Positive operators on three qubits: is AB + BA ≥ 0?

X, Y, Z are Pauli matrices, and a string is a product of them. Show that A and B are nonnegative, and decide whether AB + BA ≥ 0, as it would be for numbers.
  (a) A = 5 − 4Z₂Z₃ + Y₂Y₃; B = 3 − X₁Z₂ + 2X₃
  (b) A = 4 + 2Z₂Z₃ + 2Y₂Y₃; B = 8 − 3X₁Z₂ − 4X₃
  (c) A = 6 + 4Z₂Z₃ + 2Y₂Y₃; B = 2 + X₁Z₂ − X₃
  (d) A = 6 + 4Z₂Z₃ + 2Y₂Y₃; B = 3 − X₁Z₂ − X₃

Bounds are rounded outwards (lower ones down, upper ones up).

(a) A sum Σ aP of mutually anticommuting strings squares to Σ a², so it is at least −√(Σ a²). Splitting the terms into such groups,
  −4Z₂Z₃ + Y₂Y₃ ≥ −5 (term by term)
and A ≥ 0. Likewise
  −X₁Z₂ + 2X₃ ≥ −3 (term by term)
and B ≥ 0. If A and B commuted, that would settle it. But AB − BA = −16iZ₂Y₃ − 2iX₁X₂Y₃ − 4iY₂Z₃.

Anticommuting pairs drop out of the symmetric product: AB + BA = 30 + 8X₁Z₃ − 24Z₂Z₃ + 6Y₂Y₃ − 10X₁Z₂ + 20X₃. The question is whether M = AB + BA = 30 + 2H is nonnegative, where H = 4X₁Z₃ − 12Z₂Z₃ + 3Y₂Y₃ − 5X₁Z₂ + 10X₃.

Take the state (unnormalized, with Z = 1 on ↑):
  7|↑↑↑⟩ − 3|↑↑↓⟩ − |↑↓↑⟩ + 4|↑↓↓⟩ + 6|↓↑↑⟩ − 3|↓↑↓⟩ + 2|↓↓↓⟩ on sites 1, 2 and 3, with ⟨X₃⟩ = −43/62, ⟨X₁Z₂⟩ = ⟨Z₂Z₃⟩ = 43/62, ⟨X₁Z₃⟩ = 25/62, ⟨Y₂Y₃⟩ = −37/62
This gives ⟨H⟩ = 4·(25/62) − 12·(43/62) + 3·(−37/62) − 5·(43/62) + 10·(−43/62) = −586/31 ≤ −18.9032. Then ⟨M⟩ = 30 + 2·(−586/31) = −242/31 ≤ −7.8064, so the inequality is false. M's least eigenvalue (uncertified) is about −7.835.

(b) Grouping the terms,
  2Z₂Z₃ + 2Y₂Y₃ ≥ −4 (term by term)
and A ≥ 0. Likewise
  −3X₁Z₂ − 4X₃ ≥ −7 (term by term)
and B ≥ 1. But AB − BA = −16iZ₂Y₃ − 12iX₁X₂Y₃ + 16iY₂Z₃.

Now AB + BA = 64 − 12X₁Z₃ + 32Z₂Z₃ + 32Y₂Y₃ − 24X₁Z₂ − 32X₃. The question is whether M = AB + BA = 64 + 4H is nonnegative, where H = −3X₁Z₃ + 8Z₂Z₃ + 8Y₂Y₃ − 6X₁Z₂ − 8X₃.

Take these blocks side by side:
  |↑⟩ + |↓⟩ on site 1, with ⟨X₁⟩ = 1
  3|↑↑⟩ + 7|↑↓⟩ − 4|↓↑⟩ on sites 2 and 3, with ⟨Z₂⟩ = ⟨X₃⟩ = 21/37, ⟨Z₃⟩ = −12/37, ⟨Y₂Y₃⟩ = ⟨Z₂Z₃⟩ = −28/37
A term's mean is the product of its parts' means in the blocks. This gives ⟨H⟩ = −3·(−12/37) + 8·(−28/37) + 8·(−28/37) − 6·(21/37) − 8·(21/37) = −706/37 ≤ −19.0810. Then ⟨M⟩ = 64 + 4·(−706/37) = −456/37 ≤ −12.3243, so the inequality is false. M's least eigenvalue is about −12.428.

(c) Grouping the terms,
  4Z₂Z₃ + 2Y₂Y₃ ≥ −6 (term by term)
and A ≥ 0. Likewise
  X₁Z₂ − X₃ ≥ −2 (term by term)
and B ≥ 0. But AB − BA = −8iZ₂Y₃ + 4iX₁X₂Y₃ + 4iY₂Z₃.

Now AB + BA = 24 + 8X₁Z₃ + 16Z₂Z₃ + 8Y₂Y₃ + 12X₁Z₂ − 12X₃. The question is whether M = AB + BA = 24 + 4H is nonnegative, where H = 2X₁Z₃ + 4Z₂Z₃ + 2Y₂Y₃ + 3X₁Z₂ − 3X₃.

Take these blocks side by side:
  |↑⟩ + |↓⟩ on site 1, with ⟨X₁⟩ = 1
  |↑↓⟩ − 2|↓↑⟩ − |↓↓⟩ on sites 2 and 3, with ⟨Z₂⟩ = ⟨Y₂Y₃⟩ = ⟨Z₂Z₃⟩ = −2/3, ⟨X₃⟩ = 2/3, ⟨Z₃⟩ = 1/3
This gives ⟨H⟩ = 2·(1/3) + 4·(−2/3) + 2·(−2/3) + 3·(−2/3) − 3·(2/3) = −22/3 ≤ −7.3333. Then ⟨M⟩ = 24 + 4·(−22/3) = −16/3 ≤ −5.3333, so the inequality is false. M's least eigenvalue is about −5.402.

(d) Grouping the terms,
  4Z₂Z₃ + 2Y₂Y₃ ≥ −6 (term by term)
and A ≥ 0. Likewise
  −X₁Z₂ − X₃ ≥ −2 (term by term)
and B ≥ 1. But AB − BA = −8iZ₂Y₃ − 4iX₁X₂Y₃ + 4iY₂Z₃.

Now AB + BA = 36 − 8X₁Z₃ + 24Z₂Z₃ + 12Y₂Y₃ − 12X₁Z₂ − 12X₃. The question is whether M = AB + BA = 36 + 4H is nonnegative, where H = −2X₁Z₃ + 6Z₂Z₃ + 3Y₂Y₃ − 3X₁Z₂ − 3X₃.

Take these blocks side by side:
  |↑⟩ − |↓⟩ on site 1, with ⟨X₁⟩ = −1
  2|↑↓⟩ − 3|↓↑⟩ − |↓↓⟩ on sites 2 and 3, with ⟨Z₂⟩ = −3/7, ⟨X₃⟩ = 3/7, ⟨Z₃⟩ = 2/7, ⟨Y₂Y₃⟩ = ⟨Z₂Z₃⟩ = −6/7
This gives ⟨H⟩ = −2·(−1)·(2/7) + 6·(−6/7) + 3·(−6/7) − 3·(−1)·(−3/7) − 3·(3/7) = −68/7 ≤ −9.7142. Then ⟨M⟩ = 36 + 4·(−68/7) = −20/7 ≤ −2.8571, so the inequality is false. M's least eigenvalue is about −3.116.